Random isotopes in a harmonic triangular lattice: the zero-point energy

Atoms of mass 1 on an infinite triangular lattice move in two dimensions. A spring along the unit vector d costs ½K(d·(x_i − x_j))², with K = 1 to first neighbours (3 springs per atom). Independently, with probability 2/3, each atom has its mass multiplied by 1/4.
Bound the quantum ground-state energy per atom, e, with ħ = 1.

Bounds and ranges, including those in percent, are rounded outwards (lower ends down, upper ends up). Gaps and other percentages come from the printed bounds.

Let ξ = 1 or 4 be the factor on an atom's inverse mass, so that ξ_k = ⟨ξᵏ⟩ = 3, 11, 43, 171, 683. With D the force-constant matrix in mass-weighted coordinates, e = ½ tr √D per atom. This is 1.6397 to 1.6400 if every ξ = 1, and 3.2795 to 3.2800 if every ξ = 4. It is jointly concave in the ξ's and, as a trace norm, jointly convex in their square roots. By Jensen's inequality, the uniform crystal with ξ = 3 gives e ≤ 2.841, and that with ξ = 25/9 = ⟨√ξ⟩² gives e ≥ 2.732. The latter is also the energy of two pure domains, up to rounding.

At most μ₀ = 2 modes per atom can have ω > 0. The moments μ_k = tr Dᵏ per atom are sums over closed walks on the atoms. Staying has the matrix weight Σ K ddᵀ/m, and stepping along a spring −K ddᵀ/m. Using one atom j times brings a factor ξ_j:
μ₁ = 6ξ₁ = 18
μ₂ = 18ξ₂ + 6ξ₁² = 252
μ₃ = 54ξ₃ + 54ξ₁ξ₂ + (3/2)ξ₁³ = 8289/2
μ₄ = 162ξ₄ + 216ξ₁ξ₃ + 114ξ₂² + 42ξ₁²ξ₂ + (3/2)ξ₁⁴ = 147279/2
μ₅ = 486ξ₅ + 810ξ₁ξ₄ + 900ξ₂ξ₃ + (495/2)ξ₁²ξ₃ + 255ξ₁ξ₂² + 30ξ₁³ξ₂ − (15/4)ξ₁⁵ = 5478057/4

Now 2e sums ω over the modes, and μ_k sums ω²ᵏ. By Hölder's inequality, e ≤ ½√(μ₀μ₁) ≤ 3.0000 and e ≥ ½√(μ₁³/μ₂) ≥ 2.4053. Polynomials that are nonnegative for ω ≥ 0 and have no odd power beyond ω, summed over the modes, do better:
(ω − 2)²(ω − 4)²(ω² + 12ω + 44) = ω⁶ − 48ω⁴ + 1200ω² − 3456ω + 2816 ≥ 0, so 6912e ≤ 2816μ₀ + 1200μ₁ − 48μ₂ + μ₃, or e ≤ 2.7895.
ω(ω − 3)²(ω − 4)²(61ω³ + 854ω² + 4309ω + 8232) = 61ω⁸ − 3194ω⁶ + 64621ω⁴ − 762480ω² + 1185408ω ≥ 0, so 2370816e ≥ 762480μ₁ − 64621μ₂ + 3194μ₃ − 61μ₄, or e ≥ 2.6090.

Such polynomials with n double roots need the moments up to μ_2n, and the best roots are Gauss nodes. The moments are exact, from an expansion in the fluctuations of ξ with the listed number of terms.
n | μ_2n/μ_(2n−1) | terms | e ≥ | e ≤ | gap/upper bound | seconds from n − 1 to n
2 | 17.8 | 636 | 2.628 | 2.788 | 5.7% | 0.003
3 | 19.2 | 4548 | 2.694 | 2.757 | 2.3% | 0.008
4 | 19.9 | 30360 | 2.718 | 2.749 | 1.1% | 0.04
5 | 20.4 | 190596 | 2.7281 | 2.7456 | 0.64% | 0.4
6 | 20.7 | 1171524 | 2.7329 | 2.7439 | 0.40% | 4
In all, 2.7329 ≤ e ≤ 2.7439.

The random mixture lies at most 0.41% above two pure domains. At other probabilities, with n = 5 or the domains for the lower bound:
probability | μ₁ | μ₂ | e ≥ | e ≤ | excess over domains
0.1 | 7.8 | 55.14 | 1.8036 (domains) | 1.8116 | at most 0.44%
0.25 | 10.5 | 103.875 | 2.0496 (domains) | 2.0616 | at most 0.59%
0.5 | 15 | 190.5 | 2.4596 (domains) | 2.4736 | at most 0.57%
0.75 | 19.5 | 283.875 | 2.8695 (domains) | 2.8807 | at most 0.39%
0.9 | 22.2 | 343.14 | 3.1155 (domains) | 3.1224 | at most 0.23%